Confining the equilibrium size of ¹Σg⁺ in two electrons on four charges 1/2 (line with spacings R, 2R/3 and R)

Two electrons move in the continuum around fixed point charges: X(1), X(2), X(3) and X(4) lie on a line in that order, with spacings R, 2R/3 and R. In atomic units Ĥ = h₁ + h₂ + 1/r₁₂ + C/R, with h = −∇²/2 − (1/2)/r_X(1) − (1/2)/r_X(2) − (1/2)/r_X(3) − (1/2)/r_X(4). Here C/R is the centres' exact repulsion, so C is (1/4)/0.6667 + 2·(1/4)/1 + 2·(1/4)/1.6667 + (1/4)/2.6667 ≈ 1.269. The point group is D∞h, of whose rotations about the z axis only multiples of 45° are used to sort the states. E(R) is the lowest level in ¹Σg⁺ (totally symmetric). Where is its minimum, with the shape held fixed?

Bounds are rounded outwards (lower ones down, upper ones up), C is rounded down in the bound for small R, and each chord's constant term comes from its rounded slope. Gaps and percentages come from the printed numbers, and the gaps are rounded up.

At each size, h is replaced by certified lower bounds on its levels, and 1/r₁₂ by the smaller (Q r₁₂ Q)⁻¹ on a set Q of orbital pairs. That is Bazley's lower bound on E, and it also gives a ρ below the next level. A normalized ψ of K correlated Gaussians gives the upper bound λ, with residual r = (Ĥ − λ)ψ. For a shift c that makes Ĥ + c positive, (Ĥ − E)(Ĥ − ρ)/(Ĥ + c) ≥ 0. This weighted form of Temple's inequality puts E within the gap μ(ρ + c)/(ρ − λ) of λ, for a certified μ ≥ ⟨r|(Ĥ + c)⁻¹|r⟩, rounded up far enough to cover the rounding of λ. An uncertified scan with a small basis locates the well and guides the choice of sizes. At R = 1.93, where ρ = −0.308 and c = 1.773:

K | λ | weighted gap
8 | −0.5201 | 0.00647·1.465/0.2121 ≤ 0.0447
16 | −0.52225 | 0.00144·1.465/0.21425 ≤ 0.00985
32 | −0.52276 | 0.000215·1.465/0.21476 ≤ 0.00147
64 | −0.522836 | 2.17×10⁻⁵·1.465/0.214836 ≤ 0.000148
128 | −0.5228442 | 1.92×10⁻⁶·1.465/0.2148442 ≤ 0.0000131
256 | −0.52284476 | 2.19×10⁻⁷·1.465/0.21484476 ≤ 0.00000150

The well's lowest upper bound is U = −0.52284476, at R = 1.93. Other sizes, each with its own c, can do with fewer Gaussians where they lie well above that:

R | Bazley | ρ | K | λ | weighted gap | best lower bound L | seconds
1 | −0.3974 | −0.031 | 16 | −0.38033 | 0.00106·2.401/0.34933 ≤ 0.00729 | −0.38762 | 7.7
1.6 | −0.5253 | −0.262 | 64 | −0.514348 | 2.06×10⁻⁵·1.636/0.252348 ≤ 0.000134 | −0.514482 | 12
1.83 | −0.5315 | −0.297 | 128 | −0.5222571 | 2.01×10⁻⁶·1.5/0.2252571 ≤ 0.0000134 | −0.5222705 | 21
1.9 | −0.5318 | −0.305 | 256 | −0.52280673 | 2.33×10⁻⁷·1.478/0.21780673 ≤ 0.00000159 | −0.52280832 | 69
1.917 | −0.5316 | −0.307 | 256 | −0.52284177 | 2.11×10⁻⁷·1.462/0.21584177 ≤ 0.00000143 | −0.52284320 | 76
1.93 | −0.5316 | −0.308 | 256 | −0.52284476 | 2.19×10⁻⁷·1.465/0.21484476 ≤ 0.00000150 | −0.52284626 | 75
1.934 | −0.5316 | −0.308 | 256 | −0.52284164 | 2.66×10⁻⁷·1.446/0.21484164 ≤ 0.00000180 | −0.52284344 | 68
1.95 | −0.5315 | −0.310 | 256 | −0.52281079 | 2.28×10⁻⁷·1.45/0.21281079 ≤ 0.00000156 | −0.52281235 | 60
2.02 | −0.5305 | −0.317 | 128 | −0.5223532 | 2.14×10⁻⁶·1.425/0.2053532 ≤ 0.0000149 | −0.5223681 | 20
2.3 | −0.5234 | −0.336 | 64 | −0.516607 | 2.56×10⁻⁵·1.303/0.180607 ≤ 0.000185 | −0.516792 | 8.9
3.6 | −0.4678 | −0.354 | 8 | −0.4613 | 0.00684·1.044/0.1073 ≤ 0.0666 | −0.4678 | 5.2
7.5 | −0.3563 | −0.312 | 8 | −0.3507 | 0.00955·0.739/0.0387 ≤ 0.1824 | −0.3563 | 5.1
16 | −0.2930 | −0.275 | 8 | −0.2911 | 0.00182·0.786/0.0161 ≤ 0.0889 | −0.2930 | 5.0

Scaling lengths by R turns R²Ĥ into a kinetic energy plus R times a fixed potential, so R²E is concave and lies above its chords. Between sizes a and b, R²(E − U) is therefore at least its own chord less |U|(R − a)(b − R). Give each size with L > U the reach w = R√((L − U)/|U|), rounded down. By Cauchy–Schwarz, E stays above U between two sizes whose reaches add up to more than the step between them:

R | L − U | w | w + next w, against the step
1 | 0.13522476 | 0.508 | 0.71 > 0.6
1.6 | 0.00836276 | 0.202 | 0.2626 > 0.23
1.83 | 0.00057426 | 0.0606 | 0.0764 > 0.07
1.9 | 0.00003644 | 0.0158 | 0.01911 > 0.017
1.917 | 0.00000156 | 0.00331 | —
1.93 | −0.00000150 | no reach | —
1.934 | 0.00000132 | 0.00307 | 0.01837 > 0.016
1.95 | 0.00003241 | 0.0153 | 0.0762 > 0.07
2.02 | 0.00047666 | 0.0609 | 0.3079 > 0.28
2.3 | 0.00605276 | 0.247 | 1.407 > 1.3
3.6 | 0.05504476 | 1.16 | 5.39 > 3.9
7.5 | 0.16654476 | 4.23 | 14.83 > 8.5
16 | 0.22984476 | 10.6 | —

For small R, uniting the centres and dropping the electrons' repulsion (1s², charge 2) gives E ≥ −4 + 1.2687/R, which is at least 0.22 up to R = 0.3. Its reach there is 0.357, and 0.865 > 0.7 joins it to R = 1. For large R, the lowest level of h is above −0.2263 at R = 16 and never falls on stretching (Lieb and Simon), so from there on E ≥ −0.4526 > U. Over all R, then, E is lowest between R = 1.917 and 1.934 (±0.44%). The chords there, rounded down to R²E ≥ 1.93610130 − 2.01225458R and 1.94649709 − 2.01764100R, keep E above −0.5228509 and −0.5228463, so that minimum is in [−0.5228509, −0.52284476]. The minimum is between 0.27284476 and 0.2728509 below separated centres with one 1s electron on a charge 1/2 and one 1s electron on another charge 1/2 (−1/8 − 1/8 = −0.25), a depth known to ±0.0011%. Other ways of breaking up, or of changing shape, may lie lower. Bazley's bounds alone first exceed U at R = 1 and 3.6, going outwards.